A conformal image of the disc, of degree 7

The region is the image of |z| < 1 under f = z + z²/2 + z³/3 + z⁴/6 + z⁵/15 + z⁶/18 + z⁷/21. Bound the lowest eigenvalue λ of the continuum −∇² with a hard wall.

Bounds are rounded outwards (lower ones down, upper ones up). Gaps and percentages come from the printed bounds.

Here f′ = 1 + z + z² + 2z³/3 + z⁴/3 + z⁵/3 + z⁶/3. As (1 − z)f′ = 1 − z³/3 − z⁴/3 − z⁷/3 has a positive real part, f is close-to-convex and so one-to-one (Kaplan). Pulled back to the disc, with z = r exp(iθ), the problem is −∇²ψ = λ|f′|²ψ. The area is π(1 + 1/2 + 1/3 + 1/9 + 1/45 + 1/54 + 1/63) ≤ 2.00106π, so with j = 2.4048255…, Faber–Krahn gives λ ≥ j²/2.00106 ≥ 2.890. The trial state 1 − r² gives λ ≤ 1/(1/6 + 1/24 + 1/60 + 1/270 + 1/1890 + 1/3024 + 1/4536) ≤ 4.352. The torsion function solves −∇²w₁ = |f′|² term by term:

source | term of w₁ | ∫source×w₁/π
1 | (1 − r²)/4 | 281/1440
r² | (1 − r⁴)/16 | 0.068846
r⁴ | (1 − r⁶)/36 | 0.035654
4r⁶/9 | (1 − r⁸)/144 | 0.009739
r⁸/9 | (1 − r¹⁰)/900 | 0.001652
r¹⁰/9 | (1 − r¹²)/1296 | 0.001196
r¹²/9 | (1 − r¹⁴)/1764 | 0.000906
2r × cos θ | (r − r³)/4 × cos θ | 319/4320
2r³ × cos θ | (r − r⁵)/12 × cos θ | 0.038312
4r⁵/3 × cos θ | (r − r⁷)/36 × cos θ | 0.015714
4r⁷/9 × cos θ | (r − r⁹)/180 × cos θ | 0.003556
2r⁹/9 × cos θ | (r − r¹¹)/540 × cos θ | 0.001288
2r¹¹/9 × cos θ | (r − r¹³)/756 × cos θ | 0.000976
2r² × cos 2θ | (r² − r⁴)/6 × cos 2θ | 0.022509
4r⁴/3 × cos 2θ | (r² − r⁶)/24 × cos 2θ | 0.009197
2r⁶/3 × cos 2θ | (r² − r⁸)/90 × cos 2θ | 0.003113
4r⁸/9 × cos 2θ | (r² − r¹⁰)/216 × cos 2θ | 0.001500
2r¹⁰/9 × cos 2θ | (r² − r¹²)/630 × cos 2θ | 0.000568
4r³/3 × cos 3θ | (r³ − r⁵)/12 × cos 3θ | 0.004696
2r⁵/3 × cos 3θ | (r³ − r⁷)/60 × cos 3θ | 0.001592
2r⁷/3 × cos 3θ | (r³ − r⁹)/108 × cos 3θ | 0.001153
4r⁹/9 × cos 3θ | (r³ − r¹¹)/252 × cos 3θ | 0.000582
2r⁴/3 × cos 4θ | (r⁴ − r⁶)/30 × cos 4θ | 1/1200
2r⁶/3 × cos 4θ | (r⁴ − r⁸)/72 × cos 4θ | 0.000604
2r⁸/3 × cos 4θ | (r⁴ − r¹⁰)/126 × cos 4θ | 0.000459
2r⁵/3 × cos 5θ | (r⁵ − r⁷)/36 × cos 5θ | 1/2592
2r⁷/3 × cos 5θ | (r⁵ − r⁹)/84 × cos 5θ | 0.000291
2r⁶/3 × cos 6θ | (r⁶ − r⁸)/42 × cos 6θ | 1/7056

The last column adds up to m₁ ≤ 0.49445. The disc with the same torsional rigidity πm₁ has a lower level (Kohler-Jobin), so λ ≥ j²/√(8m₁) ≥ 2.9077. Iterate −∇²wₙ₊₁ = |f′|²wₙ exactly, with mₙ = ∫|f′|²wₙ/π and m₀ = area/π. Then wₙ has the energy m₂ₙ₋₁/m₂ₙ, an upper bound, and the variance m₂ₙ₋₂/m₂ₙ − (m₂ₙ₋₁/m₂ₙ)². From below, Payne–Rayner's (∫ψ)² ≥ (4π/λ)∫ψ² gives λ²ⁿ⁺¹ ≥ 4/m₂ₙ, and Temple can use λ₂ ≥ 5.78, twice Faber–Krahn's bound (Krahn–Szegő).

n | m₂ₙ₋₁ | m₂ₙ | variance | Payne–Rayner | Temple | upper | Temple's gap/upper | time so far
1 | 0.4944462 | 0.1635609 | 3.096 | 2.9026 | 1.900 | 3.024 | 37% | 5 ms
2 | 0.05582075 | 0.01914666 | 0.043 | 2.9106 | 2.900 | 2.916 | 0.55% | 30 ms
3 | 0.006573268 | 0.002257056 | 0.00142 | 2.9112 | 2.91182 | 2.91232 | 0.017% | 0.1 s

The best mixtures of the first two, three and four iterates put λ in [2.9056, 2.9127], [2.912190, 2.912207] and [2.912206, 2.912207]. Against the last upper bound, Faber–Krahn is 0.76% too low, and Kohler-Jobin 0.15%.